Model of an ion on its first red and second blue sidebands with a Kerr term: which of two sectors lies lower

A doublet (σz = ±1, σ₊ = σ₋† = |↑⟩⟨↓|) couples to an untruncated oscillator a. In units of a's quantum,
H = a†a + σz + 0.02a†²a² + 1.5(aσ₊ + a†σ₋) + 0.1(a†²σ₊ + a²σ₋).
E₁ is the lowest energy among the states that H connects to |0,↓⟩ (no quanta), and E₂ the same for |1,↑⟩. Enclose E₂ − E₁.

Bounds are rounded outwards (lower ones down, upper ones up), and pivots are rounded down. Gaps come from the printed numbers.

First sector. aσ₊ annihilates |0,↓⟩, and a†²σ₊ and a†σ₋ alternately generate |0,↓⟩, |2,↑⟩, |3,↓⟩, |5,↑⟩, |6,↓⟩, …. In this chain d(n) = ⟨n|H|n⟩ and β(n) = ⟨n−1|H|n⟩², counting sites from 0.
|3j,↓⟩: d(2j) = 3j − 1 + 0.02(3j)(3j−1) = 0.18j² + 2.94j − 1, β(2j) = 2.25(3j).
|3j+2,↑⟩: d(2j+1) = (3j+2) + 1 + 0.02(3j+2)(3j+1) = 0.18j² + 3.18j + 3.04, β(2j+1) = 0.01(3j+2)(3j+1).
Thus d = −1, 3.04, 2.12, 6.4, 5.6, 10.12, 9.44, 14.2, … and β = 0, 0.02, 6.75, 0.2, 13.5, 0.56, 20.25, 1.1, ….

Second sector. a²σ₋ annihilates |1,↑⟩, and a†σ₋ and a†²σ₊ alternately generate |1,↑⟩, |2,↓⟩, |4,↑⟩, |5,↓⟩, |7,↑⟩, ….
|3j+1,↑⟩: d(2j) = (3j+1) + 1 + 0.02(3j+1)(3j) = 0.18j² + 3.06j + 2, β(2j) = 0.01(3j+1)(3j).
|3j+2,↓⟩: d(2j+1) = (3j+2) − 1 + 0.02(3j+2)(3j+1) = 0.18j² + 3.18j + 1.04, β(2j+1) = 2.25(3j+2).
Thus d = 2, 1.04, 5.24, 4.4, 8.84, 8.12, 12.8, 12.2, … and β = 0, 4.5, 0.12, 11.25, 0.42, 18, 0.9, 24.75, ….

In the first sector, ψ = (50, −4, 3) has Σψ² = 2525 and Σdψ² = −2500 + 48.64 + 19.08 = −2432.28, and the links subtract 2(200√0.02 + 12√6.75) ≥ 118.9, so ⟨H⟩ ≤ (−2432.28 − 118.9)/2525 ≤ −1.01. For any weight q > 0, a link can lower the energy by at most qψ(n)² + (β/q)ψ(n−1)², by a completed square. So H ≥ diag R, with R(n) = d(n) − q(n) − β(n+1)/q(n+1) and q(0) = 0. In the second sector, q(2j) = 0.8(3j+1) and q(2j+1) = 0.9(3j+2) give, for n ≥ 1,
R(2j) = 0.18j² + 3.06j + 2 − 0.8(3j+1) − 2.5 = 0.18j² + 0.66j − 1.3,
R(2j+1) = 0.18j² + 3.18j + 1.04 − 0.9(3j+2) − 0.0125(3j+3) = 0.18j² + 0.4425j − 0.7975.
Beyond site 3, R(n) ≥ R(4) = 0.74 ≥ x = −0.676, so there the pivots of H − x, eliminated inwards by p(n) = d(n) − x − β(n+1)/p(n+1), are at least q(n). From q(4) = 5.6, rounding down:
p(3): 5.076 − 0.42/5.6 → 5.001
p(2): 5.916 − 11.25/5.001 → 3.666
p(1): 1.716 − 0.12/3.666 → 1.683
p(0): 2.676 − 4.5/1.683 → 0.002
All are positive, so E₂ ≥ −0.676 > −1.01 ≥ E₁.

Conversely, for E₂, ψ = (16, −20, 2, −1) has Σψ² = 661 and Σdψ² = 512 + 416 + 20.96 + 4.4 = 953.36, and the links subtract 2(320√4.5 + 40√0.12 + 2√11.25) ≥ 1398.77, so ⟨H⟩ ≤ (953.36 − 1398.77)/661 ≤ −0.673. For E₁, q(2j) = 3j and q(2j+1) = 3j+2 give
R(2j) = 0.18j² + 2.94j − 1 − 3j − 0.01(3j+1) = 0.18j² − 0.09j − 1.01,
R(2j+1) = 0.18j² + 3.18j + 3.04 − (3j+2) − 2.25 = 0.18j² + 0.18j − 1.21.
Beyond site 3, R(n) ≥ R(4) = −0.47 ≥ x = −1.012, and from q(4) = 6:
p(3): 7.412 − 13.5/6 → 5.162
p(2): 3.132 − 0.2/5.162 → 3.093
p(1): 4.052 − 6.75/3.093 → 1.869
p(0): 0.012 − 0.02/1.869 → 0.001
Hence 0.334 ≤ E₂ − E₁ ≤ −0.673 + 1.012 = 0.339.

With more digits, and the two gaps' sum relative to the splitting of about 0.336:
last site kept | E₁ | E₂ | both gaps/splitting | decided | time
1 | [−1.0112, −1.0049] | [−0.678, −0.654] | 0.090 | yes | 5 ms
2 | [−1.01072, −1.01055] | [−0.6765, −0.6673] | 0.028 | yes | 6 ms
3 | [−1.010709, −1.010662] | [−0.67500, −0.67481] | 7.1e-4 | yes | 6 ms
4 | [−1.01070340, −1.01070278] | [−0.674955, −0.674916] | 1.2e-4 | yes | 6 ms
5 | [−1.01070334, −1.01070322] | [−0.67494578, −0.67494528] | 1.8e-6 | yes | 6 ms
So 0.33575744 ≤ E₂ − E₁ ≤ 0.33575806 from the last row, against 2.04 without the coupling. The last row's upper states have ⟨a†a⟩ ≈ 0.0235 and ⟨σz⟩ ≈ −0.989, against ⟨a†a⟩ ≈ 1.64 and ⟨σz⟩ ≈ −0.223 (uncertified).

With the couplings scaled by λ:
λ | E₂ − E₁
0.25 | [1.80, 1.81]
0.5 | [1.35, 1.36]
0.75 | [0.851, 0.852]
1 | [0.335, 0.336]
1.25 | [−0.163, −0.162]
1.5 | [−0.294, −0.293]
2 | [−0.0796, −0.0795]
Both levels are continuous in λ, so they cross between λ = 1 and 1.25.